A ground-state bootstrap for the XY Kondo necklace

Each cell n ∈ ℤ has two spins ½, with Pauli matrices (Xₙ, Yₙ, Zₙ) and (X′ₙ, Y′ₙ, Z′ₙ), and

H = Σₙ [XₙXₙ₊₁ + YₙYₙ₊₁ + 2 (XₙX′ₙ + YₙY′ₙ + ZₙZ′ₙ)].

Without a trial state, bound ⟨YₙY′ₙ⟩ and the energy per cell, e, in every translation-invariant ground state.

Bounds are rounded outwards (lower ones down, upper ones up). Widths and percentages come from the printed bounds.

A ground state is stationary and no local operator A can lower its energy, so ⟨[H, A]⟩ = 0 and ⟨A†[H, A]⟩ ≥ 0. For example,

[H, Xₙ] = 2i(2YₙZ′ₙ − 2ZₙY′ₙ − Yₙ₋₁Zₙ − ZₙYₙ₊₁),
[H, Zₙ] = 2i(2XₙY′ₙ − 2YₙX′ₙ − Xₙ₋₁Yₙ + Yₙ₋₁Xₙ + XₙYₙ₊₁ − YₙXₙ₊₁),
[H, X′ₙ] = 2i(−2YₙZ′ₙ + 2ZₙY′ₙ),
[H, Z′ₙ] = 2i(−2XₙY′ₙ + 2YₙX′ₙ).

A semidefinite program over locally translation-invariant density matrices on five spins (ordered 1, 1′, 2, …) gives only ⟨YₙY′ₙ⟩ ≥ −1. Each line adds one equation, or the real part of one inequality, rescaled and with its strings translated to the origin. It was picked for its gain and brevity, from up to 12 violated ones tried at that step. Its value at the previous optimum and the program's new bound follow. Any last steps that gained almost nothing are left out.
- A = Z₁Y′₁X₂: ⟨Y₁Y′₁ + 2X′₁X₂ − 2X₁X₂ − 2Z₁Y′₁Y₂Z′₂ + 2Z₁Y′₁Z₂Y′₂ + Z₁Y′₁Z₂Y₃ + X₁Y₂Y′₂X₃ − Y₁X₂Y′₂X₃⟩ = 0 (was −1.00), and now ⟨YₙY′ₙ⟩ ≥ −0.989.

Starting afresh from ⟨YₙY′ₙ⟩ ≤ 1:
- A = Z₁Y′₁X₂: ⟨Y₁Y′₁ + 2X′₁X₂ − 2X₁X₂ − 2Z₁Y′₁Y₂Z′₂ + 2Z₁Y′₁Z₂Y′₂ + Z₁Y′₁Z₂Y₃ + X₁Y₂Y′₂X₃ − Y₁X₂Y′₂X₃⟩ = 0 (was 1.00), and now ⟨YₙY′ₙ⟩ ≤ 0.989.
- A = 2X₁ − 2iY₁Z′₁ + iZ₁Y′₁: ⟨12X₁X′₁ − 13Y₁Y′₁ − 13Z₁Z′₁ + 2X′₁X₂ − 2Y′₁Y₂ − 5X₁X₂ − 5Y₁Y₂ + 2X₁X′₂ − 2Y₁Y′₂⟩ ≥ 12 (was −39.17), and now ⟨YₙY′ₙ⟩ ≤ 0.885.
- A = 2Z′₁ + iX₁Y′₁ − iY₁X′₁: ⟨8X₁X′₁ + 8Y₁Y′₁ − 8Z₁Z′₁ + X₁X₂ + Y₁Y₂⟩ ≤ −8 (was 20.46), and now ⟨YₙY′ₙ⟩ ≤ −0.695.
- A = Y′₁ − iX₁Z′₁: ⟨2X₁X′₁ − 2Y₁Y′₁ + 2Z₁Z′₁ + Y₁Y₂⟩ ≤ −2 (was −1.13), and now ⟨YₙY′ₙ⟩ ≤ −0.719.

Starting afresh from e ≤ 3.271:
- A = 3Z₁ + iY₁X′₁: ⟨10X₁X′₁ + 10Y₁Y′₁ − 6Z₁Z′₁ + 3X′₁X₂ + 10X₁X₂ + 9Y₁Y₂ + 3X₁X′₂⟩ ≤ −6 (was 26.33), and now e ≤ 2.042.
- A = X₁ − X′₁ − iY₁Z′₁: ⟨4X₁X′₁ − 5Y₁Y′₁ − 5Z₁Z′₁ − X₁X₂ − Y₁Y₂⟩ ≥ 4 (was −7.80), and now e ≤ 2.001.
- A = 2Y′₁ − iX₁Z′₁ + iZ₁X′₁: ⟨8X₁X′₁ − 8Y₁Y′₁ + 8Z₁Z′₁ − Y′₁Y₂ + X₁X₂ + 2Y₁Y₂ − Y₁Y′₂⟩ ≤ −8 (was 24.00), and now e ≤ −2.722.

The state may be averaged over complex conjugation and over the Pauli strings that commute with H, which settles many equations. With the remaining ones that fit the window (for single strings A within it), and the inequalities of all A on k adjacent spins, the bounds are as follows. Widths are those of e, relative to the estimate |e| ≈ 6.12496 from the trial state below.

spins | k | equations | ⟨YₙY′ₙ⟩ | e | width / |e| | time
3 | 1 | 0 | −1 to 0.334 | −6.250 to 0.001 | 102% | 0.08 s
4 | 1 | 0 | −1 to 0.334 | −6.250 to 0.001 | 102% | 0.06 s
5 | 3 | 12 | −0.989 to −0.967 | −6.140 to −6.050 | 1.5% | 0.4 s
6 | 3 | 36 | −0.989 to −0.967 | −6.140 to −6.051 | 1.5% | 3 s

A matrix-product state of bond dimension 16 has ⟨YₙY′ₙ⟩ = −0.9843 and proves e ≤ −6.12496. On six spins:

conditions | ⟨YₙY′ₙ⟩
equations only | −0.989 to 0.975
equations, k = 1 | −0.989 to 0.334
equations, k = 2 | −0.989 to −0.955
equations, k = 3 | −0.989 to −0.967
e ≤ −6.12496 only | −0.995 to −0.958
equations, k = 3, e ≤ −6.12496 | −0.989 to −0.975

The interval from commutators, of width 0.022, is 1.7 times narrower than the one from the trial energy, of width 0.037. On six spins positivity alone gives e ≥ −6.140, and commutators add nothing to these digits. Without a trial state, the best bounds are −0.989 ≤ ⟨YₙY′ₙ⟩ ≤ −0.967 and −6.140 ≤ e ≤ −6.051. They come from the first table's row for six spins. The programs' certificates are not printed.